A particle in a wavy disc with the harmonics 2 and 4

A hard wall follows (ρ cos t, ρ sin t), with ρ = 1 + 0.2 cos 2t − 0.1 cos 4t. Bound the lowest eigenvalue λ of the continuum −∇² inside.

Bounds, including those on the sums u and v, are rounded outwards (lower ones down, upper ones up). Percentages come from the printed bounds.

The area is 1.025π, so Faber–Krahn gives λ ≥ 5.642. In polar coordinates, these two sums solve −∇²ψ = k²ψ exactly, for k = 2.42 and 2.67:

u = J₀(2.42r) + 0.67 J₂(2.42r) cos 2θ − 2.4 J₄(2.42r) cos 4θ + 9.6 J₆(2.42r) cos 6θ
v = J₀(2.67r) + 0.8 J₂(2.67r) cos 2θ − 1.7 J₄(2.67r) cos 4θ + 5.3 J₆(2.67r) cos 6θ

Along the part of the wall that symmetry doesn't repeat, with each term rounded to four decimals and left out if that gives zero:

t | r | u on the wall | v on the wall
0° | 1.100 | −0.1255 + 0.3121 − 0.2177 + 0.0573 = 0.0262 | −0.2380 + 0.3877 − 0.2104 + 0.0539 = −0.0068
7.5° | 1.107 | −0.1326 + 0.3025 − 0.1923 + 0.0419 = 0.0195 | −0.2443 + 0.3749 − 0.1856 + 0.0394 = −0.0156
15° | 1.123 | −0.1504 + 0.2734 − 0.1165 = 0.0065 | −0.2597 + 0.3368 − 0.1121 = −0.0350
22.5° | 1.141 | −0.1693 + 0.2250 − 0.0496 = 0.0061 | −0.2758 + 0.2752 − 0.0464 = −0.0470
30° | 1.150 | −0.1780 + 0.1596 + 0.1256 − 0.0730 = 0.0342 | −0.2830 + 0.1946 + 0.1203 − 0.0683 = −0.0364
37.5° | 1.138 | −0.1662 + 0.0823 + 0.2106 − 0.0489 = 0.0778 | −0.2731 + 0.1007 + 0.2022 − 0.0458 = −0.0160
45° | 1.100 | −0.1255 + 0.2177 = 0.0922 | −0.2380 + 0.2104 = −0.0276
52.5° | 1.035 | −0.0505 − 0.0775 + 0.1542 + 0.0290 = 0.0552 | −0.1697 − 0.0983 + 0.1506 + 0.0274 = −0.0900
60° | 0.950 | 0.0561 − 0.1386 + 0.0666 + 0.0254 = 0.0095 | −0.0664 − 0.1804 + 0.0658 + 0.0243 = −0.1567
67.5° | 0.859 | 0.1793 − 0.1752 + 0.0101 = 0.0142 | 0.0596 − 0.2334 + 0.0098 = −0.1640
75° | 0.777 | 0.2935 − 0.1887 − 0.0326 = 0.0722 | 0.1814 − 0.2557 − 0.0329 = −0.1072
82.5° | 0.720 | 0.3731 − 0.1891 − 0.0428 − 0.0037 = 0.1375 | 0.2685 − 0.2591 − 0.0434 − 0.0036 = −0.0376
90° | 0.700 | 0.4015 − 0.1878 − 0.0445 − 0.0044 = 0.1648 | 0.2998 − 0.2581 − 0.0452 − 0.0043 = −0.0078

A fine grid with a bound on the second derivative proves u ≥ 0.0033 and v ≤ −0.0067 on the whole wall. As v(0) = 1, a nodal domain of v lies inside, so λ ≤ 2.67² = 7.1289. If u were negative somewhere inside, that nodal domain would have the level 2.42², and so by Faber–Krahn an area of at least 0.9874π. For r ≤ 0.2, |Jₘ(x)| ≤ (x/2)ᵐ/m! gives u ≥ J₀(0.484) − 0.020 > 0. The remaining area 0.985π is too small. So u is positive, and by Barta λ ≥ 2.42² = 5.8564. Linear programs for the coefficients, which must leave a margin for the gaps in the grid, give:

highest order | lower | upper | gap/upper | time
0 | 4.3 | 11.9 | 64% | 0.2 s
2 | 4.77 | 8.19 | 42% | 0.3 s
4 | 5.70 | 7.19 | 21% | 0.3 s
8 | 6.05 | 6.82 | 11% | 0.3 s
14 | 6.24 | 6.61 | 5.6% | 0.6 s
22 | 6.33 | 6.52 | 2.9% | 0.8 s
34 | 6.34 | 6.51 | 2.6% | 1.5 s

The best lower bound, 6.34, beats Faber–Krahn by 12%.